Proving the ground-state spin of a dimer of edge-sharing t₂g ions with three electrons as the crystal field varies

The cluster has six orbitals and three electrons, with model parameters in eV:
- ions A and B: orbitals xz, yz and xy at ε = 0, with xz and yz raised by 0.5; U = 1.5, J = 0.3
Each atom has Σ εᵢnᵢ + U Σ nᵢ↑nᵢ↓, plus Kanamori's (U − 5J/2)nᵢnⱼ − 2J Sᵢ·Sⱼ + J(c†ᵢ↑c†ᵢ↓cⱼ↓cⱼ↑ + h.c.) for each pair of its orbitals. The hopping −t Σσ (c†ᵢσ cⱼσ + h.c.) has t = 0.4 for A(xy)–B(xy); t = −0.2 for A(xz)–B(yz) and A(yz)–B(xz).

Let H(λ) be this Hamiltonian with λ eV added to the levels of A(xy) and B(xy). E(S) is the finite model's lowest energy with three electrons and total spin S. Which spin is lowest at each point of 0 ≤ λ ≤ 1.5?

Lower bounds are rounded down (after a tiny safety margin that can shift even round values), intervals where the spin is proved are rounded inwards, and those that contain a crossing outwards. Percentages come from the printed intervals.

Values on a grid prove nothing in between, but each E is a minimum of functions linear in λ, and so is concave. It therefore lies above the chord through any two lower bounds, between their points, and below the straight line ⟨H(λ)⟩ of any one trial state, whose slope is that state's occupation of the raised orbitals. The lower bounds below come from verified Cholesky factorizations (the numbers of multiplets are 70 for S = 1/2 and 20 for S = 3/2; 0.07 s in all), and the lines from the lowest state at each point, rounded upwards.

λ | E(1/2) ≥ | line above E(1/2) | E(3/2) ≥ | line above E(3/2)
0 | 0.6018 | 0.6019 + 1.9911λ | 0.8999 | 0.9001 + 2.0001λ
0.34 | 1.2774 | 0.6041 + 1.9804λ | 1.2877 | 0.9478 + 1.0001λ
0.5 | 1.5927 | 0.6168 + 1.9519λ | 1.4477 | 0.9478 + 1.0001λ
0.9 | 1.8532 | 1.8455 + 0.0087λ | 1.8477 | 0.9478 + 1.0001λ
0.908 | 1.8533 | 1.8459 + 0.0083λ | 1.8557 | 0.9478 + 1.0001λ
1 | 1.8539 | 1.8489 + 0.0051λ | 1.8999 | 1.9001 + 0.0001λ
1.5 | 1.8551 | 1.8532 + 0.0014λ | 1.8999 | 1.9001 + 0.0001λ

The lines above E(1/2) from λ = 1 and 1.5 meet at λ ≈ 1.162, at a height of 1.8548. The rival chord, under E(3/2), is at 1.8999 there and clears both ends too, so S = 1/2 on that whole interval. Between λ = 0.34 and 0.5, the chord under E(3/2) minus the line 0.6041 + 1.9804λ above E(1/2) goes from 0.010264 to −0.1466, which gives S = 1/2 from 0.34 up to 0.35046. Between λ = 0.5 and 0.34, the chord under E(1/2) minus the line 0.9478 + 1.0001λ above E(3/2) goes from 0.14485 to −0.010434, which gives S = 3/2 from 0.5 down to 0.35076. The points were chosen one at a time, each near the middle of a long stretch that was still open. Using every interval's chords and the lines from its two ends, they decide this much:

point added | proved | share of the range left open
0 and 1.5 | S = 1/2 on (0, 0.22) and (1.44, 1.5) | 81%
1 | S = 1/2 on (0, 0.3) and (0.96, 1.5) | 44%
0.5 | S = 1/2 on (0, 0.33) and (0.95, 1.5); S = 3/2 on (0.36, 0.8) | 12%
0.9 | S = 1/2 on (0, 0.332) and (0.911, 1.5); S = 3/2 on (0.353, 0.905) | 1.8%
0.34 | S = 1/2 on (0, 0.35) and (0.911, 1.5); S = 3/2 on (0.351, 0.905) | 0.47%
0.908 | S = 1/2 on (0, 0.35046) and (0.90568, 1.5); S = 3/2 on (0.35076, 0.90537) | 0.041%

The doublet and the quartet cross somewhere in 0.35046 ≤ λ ≤ 0.35076. At λ = 0.34 their lines' slopes are 1.9804 and 1.0001, so raising λ favours the quartet. The quartet and the doublet cross somewhere in 0.90537 ≤ λ ≤ 0.90568. At λ = 0.908 their lines' slopes are 1.0001 and 0.0083, so raising λ favours the doublet.